Eleven strictly correlated electrons in a harmonic dot

In the continuous plane, eleven electrons have the angle-averaged density ρ of oscillator orbitals of unit length. By radial nodes and angular momentum, the occupations are 1 in (0, 0), 2 in (0, 1), 2 in (0, 2), 1 in (1, 0), 2 in (0, 3), 2 in (1, 1) and 1 in (0, 4). Pairs at distance d repel with w = 1/d. V is the least mean repulsion of any plan, a joint distribution of the 11 positions with density ρ.

Bounds on V and on integrals are rounded outwards (lower ones down, upper ones up), and percentages come from the printed numbers unless stated otherwise. The tangent's constant term is rounded down.

For a closed-form bound, project each position stereographically to a unit vector X in three dimensions, with r = 1.4 on the equator. Then 1/d = cc′/|X − X′| for c² = 2.8/(1.96 + r²). By its tangent in |X − X′|² near 1.5², 1/|X − X′| is at least 0.7037 + 0.2963 X·X′. The pair sums are squares of Σc and ΣcX less self-terms, and a mean square is at least the squared mean. With ∫ρc ≥ 8.743, ∫ρc² ≤ 7.302 and |∫ρcX| ≥ 0.19, this gives V ≥ ½[0.7037(8.743² − 7.302) + 0.2963(0.19² − 7.302)] ≥ 23.2.

Upper bounds. The mean number N(r) within r is 1, 2, … at r = 0.673, 0.960, 1.20, 1.41, 1.60, 1.76, 1.93, 2.09, 2.29, 2.55. Cut ρ into 2200 thin annuli of equal weight, deal them into 200 equally likely configurations, optimize each one's angles and rotate it at random. Placing electrons at N(r) = t, 1 + t, 2 + t, … for 0 < t < 1 gives V ≤ 26.2726, the zigzag t, 2 − t, 2 + t, 4 − t, 4 + t, … gives 26.2184, and annealing the deal gives 26.1874 (5 s).

Lower bounds. Suppose w ≥ g = u(r) + u(r′) + Σ_{l≤L} K_l(r, r′) cos lθ at all radii and mutual angles θ, where each kernel K_l is positive semidefinite. Summed over all pairs and self-pairs, its term is a sum of squared multipole moments, which average at least those of ρ (zero for l > 0). So V ≥ 10∫ρu + ½∬ρρK₀ − ½Σ∫ρK_l(r, r). A semidefinite program finds g in 20 radial splines, and interval arithmetic checks it everywhere, lowering it slightly where needed. Gaps to the best plan are relative to its repulsion:
L | unknowns | V ≥ | gap | time | g at r = r′ = 1.7
0 | 210 | 18.3030 | 30% | 3 s | 0.294
1 | 420 | 23.3242 | 11% | 4 s | 0.413 + 0.170 cos θ
2 | 630 | 25.1231 | 4.1% | 6 s | 0.483 + 0.272 cos θ + 0.082 cos 2θ
3 | 840 | 25.8344 | 1.3% | 9 s | 0.530 + 0.345 cos θ + 0.138 cos 2θ + 0.046 cos 3θ
4 | 1050 | 26.0854 | 0.39% | 11 s | 0.559 + 0.390 cos θ + 0.175 cos 2θ + 0.073 cos 3θ + 0.022 cos 4θ
6 | 1470 | 26.1650 | 0.086% | 20 s | 0.585 + 0.431 cos θ + 0.209 cos 2θ + 0.100 cos 3θ + 0.042 cos 4θ + 0.014 cos 5θ + 0.002 cos 6θ
8 | 1890 | 26.1652 | 0.085% | 22 s | 0.585 + 0.431 cos θ + 0.209 cos 2θ + 0.099 cos 3θ + 0.042 cos 4θ + 0.014 cos 5θ + 0.002 cos 6θ
Terms of g under 0.0005 in size are left out.

So 26.1652 ≤ V ≤ 26.1874. What follows is uncertified. In the best plan, multipole fluctuations account for 5% of the unrounded gap (l = 0), 6% (l = 1), 7% (l = 2), 5% (l = 3), 4% (l = 4), 3% (l = 5) and 6% (l = 6). The rest is any other l, w − g on the plan's pairs, and discretization.

The bound's derivative approximates the Kantorovich potential v = δV/δρ; a trap −v would balance the repulsion. The last three columns are averages over the best plan, for an electron at r and for the count within r:
r | N(r) | ρ | v − v(3) | r² × outward force | distance to nearest neighbour | count's variance
0.31 | 0.20 | 0.68 | 3.41 | 0.04 | 1.3 | 0.16
0.53 | 0.61 | 0.72 | 3.30 | 0.17 | 1.3 | 0.24
0.88 | 1.70 | 0.67 | 3.03 | 0.73 | 1.3 | 0.53
1.2 | 2.99 | 0.59 | 2.67 | 1.88 | 1.3 | 0.37
1.4 | 3.94 | 0.57 | 2.39 | 2.90 | 1.2 | 0.60
1.6 | 5.02 | 0.57 | 2.07 | 4.21 | 1.3 | 0.72
1.8 | 6.22 | 0.55 | 1.73 | 5.57 | 1.3 | 0.17
1.9 | 6.84 | 0.52 | 1.56 | 6.17 | 1.4 | 0.35
2.1 | 8.04 | 0.43 | 1.23 | 7.19 | 1.4 | 0.87
2.4 | 9.49 | 0.26 | 0.763 | 8.45 | 1.5 | 0.71
2.7 | 10.38 | 0.12 | 0.352 | 9.30 | 1.6 | 0.31
3 | 10.79 | 0.044 | 0 | 9.87 | 1.8 | 0.16

How closely the rounded series for g follow w at r = r′ = 1.7 (rounded and not yet lowered, they can slightly exceed it):
θ | w | L = 1 | L = 2 | L = 4 | L = 8
15° | 2.253 | 0.577 | 0.817 | 1.150 | 1.277
30° | 1.136 | 0.560 | 0.760 | 0.973 | 1.028
45° | 0.769 | 0.533 | 0.675 | 0.761 | 0.768
60° | 0.588 | 0.498 | 0.578 | 0.583 | 0.585
75° | 0.483 | 0.457 | 0.482 | 0.468 | 0.480
90° | 0.416 | 0.413 | 0.401 | 0.406 | 0.416
105° | 0.371 | 0.369 | 0.342 | 0.369 | 0.370
120° | 0.340 | 0.328 | 0.306 | 0.339 | 0.338
150° | 0.304 | 0.266 | 0.288 | 0.298 | 0.305
180° | 0.294 | 0.243 | 0.293 | 0.293 | 0.294

Each program's dual is a relaxed pair distribution. In any plan 11 + 2⟨Σ_{i<j} cos lθ⟩ is a mean square, but these distributions need to keep it nonnegative only for l ≤ L:
l | L = 1 | L = 2 | L = 4 | L = 8 | plan
1 | 0.4 | 0.1 | 0.1 | 0.2 | 0.1
2 | −94 | 1.6 | 0.2 | 0.2 | 0.1
3 | 41 | −83 | 4 | 2.4 | 1.8
4 | 102 | 48 | 4 | 7 | 7
5 | −32 | 19 | −47 | 1.0 | 1.1
6 | −62 | 80 | 66 | 1.7 | 1.4

Some of the plan's configurations, as radii and angles from the outermost, with their repulsion before rounding:
2.5 at 0°, 2.5 at 159°, 2.2 at 291°, 2.2 at 228°, 2.0 at 79°, 1.4 at 36°, 1.4 at 122°, 1.2 at 331°, 1.2 at 188°, 1.1 at 259°, 0.22 at 79°: repulsion 26.1
2.9 at 0°, 2.5 at 171°, 2.2 at 289°, 2.0 at 231°, 1.8 at 81°, 1.6 at 127°, 1.5 at 34°, 1.3 at 335°, 1.1 at 187°, 0.92 at 269°, 0.38 at 74°: repulsion 26.1
3.0 at 0°, 2.4 at 180°, 2.2 at 70°, 1.9 at 276°, 1.8 at 125°, 1.7 at 228°, 1.6 at 324°, 1.4 at 21°, 1.0 at 175°, 0.83 at 85°, 0.48 at 283°: repulsion 26.1
3.3 at 0°, 2.4 at 172°, 2.0 at 66°, 1.9 at 271°, 1.8 at 119°, 1.7 at 223°, 1.6 at 321°, 1.4 at 15°, 0.98 at 172°, 0.72 at 77°, 0.57 at 279°: repulsion 25.9
2.4 at 0°, 2.3 at 140°, 2.1 at 269°, 2.1 at 220°, 1.8 at 94°, 1.7 at 48°, 1.7 at 314°, 1.4 at 178°, 0.85 at 3°, 0.76 at 251°, 0.64 at 117°: repulsion 26.7